Rydberg blockade on a 3×2 array, at detuning Δ = −1

6 atoms sit on a square grid of spacing 1:
  1  2
  3  4
  5  6
A radius of 1.2 blockades 7 pairs: 1–2, 1–3, 2–4, 3–4, 3–5, 4–6, 5–6. No such pair may be doubly excited. In units of half the Rabi frequency, H = −Σ σˣᵢ − Δk on the allowed configurations, where k counts excited atoms and Δ = −1. Bound the lowest energy E₀.

Bounds, including those on Hψ/ψ, ⟨k⟩ and the cliques' levels, are rounded outwards (lower ones down, upper ones up). Widths come from the printed bounds.

Keeping the blockade only inside the cliques {1,2}, {3,4}, {5,6} enlarges the space, which can only lower the energy. Each clique is then a superatom whose drive grows as √size, with lowest level −(−1 + √(1 + 4×2))/2 = −1, so E₀ ≥ −3×1 = −3.

Off-diagonal elements are ≤ 0, so E₀ ≥ min Hψ/ψ for any ψ > 0 (Barta). The N(k) configurations with k excitations leave at most F(k) atoms free to be excited. Take ψ = 0.5ᵏ. Then Hψ/ψ (last column) is lowest for an excited set that leaves the most free:
k | N | such a set | its free atoms | F | −k/0.5 + k − 0.5F ≥
0 | 1 | {} | {1…6} | 6 | −3
1 | 6 | {1} | {4,5,6} | 3 | −2.5
2 | 8 | {1,4} | {5} | 1 | −2.5
3 | 2 | {1,4,5} | {} | 0 | −3
So this ψ gives E₀ ≥ −3.00. From above, ψ = 0.45ᵏ weights the rows by N×0.2025ᵏ ≈ 1, 1.22, 0.328, 0.0166. The unrounded weights give ⟨k⟩ ≥ 0.750, so E₀ ≤ −(−1 + 2/0.45)⟨k⟩ ≤ −2.58.

Now let ψ be any function of k. Barta gives E₀ ≥ −2.69 if every ratio r(k) = ψ(k+1)/ψ(k) has F(k)r(k) ≤ 2.69 + k − k/r(k−1). Rounding each down:
  r(0) = 2.69/6 → 0.448
  r(1) = (2.69 + 1 − 1/0.448)/3 → 0.485
  r(2) = (2.69 + 2 − 2/0.485)/1 → 0.566
and finally 2.69 + 3 − 3/0.566 ≈ 0.39 ≥ 0. This is a tridiagonal eigenproblem with squared off-diagonals (k+1)F(k) = 6, 6, 3. Rayleigh's upper bound replaces F(k) by its mean (k+1)N(k+1)/N(k), giving 6, 2²×8/6 ≈ 5.33, 3²×2/8 ≈ 2.25.

Barta's and Rayleigh's bounds, each optimized separately, with parameters counted after symmetry and widths relative to the 2.59762 that driving provably gains:
  ψ(k), from the two tridiagonal eigenvalues (3 parameters): [−2.6818, −2.5901], 3.5%
  a factor per excited atom (2 parameters): [−3.0000, −2.5899], 16%
  × a function of k (4 parameters): [−2.6561, −2.5940], 2.4%
  × a factor per free atom (6 parameters): [−2.59763, −2.59762], <0.001%
  eigenvector (all 17 configurations): [−2.59763, −2.59762]

Elsewhere ψ(k) gives [−1.30, −1.27] at Δ = −4, [−3.70, −3.53] at Δ = 0, [−7.42, −7.16] at Δ = 2 and [−60.15, −60.11] at Δ = 20. For large Δ the ends approach −3Δ − 3/Δ and −3Δ − 2.25/Δ.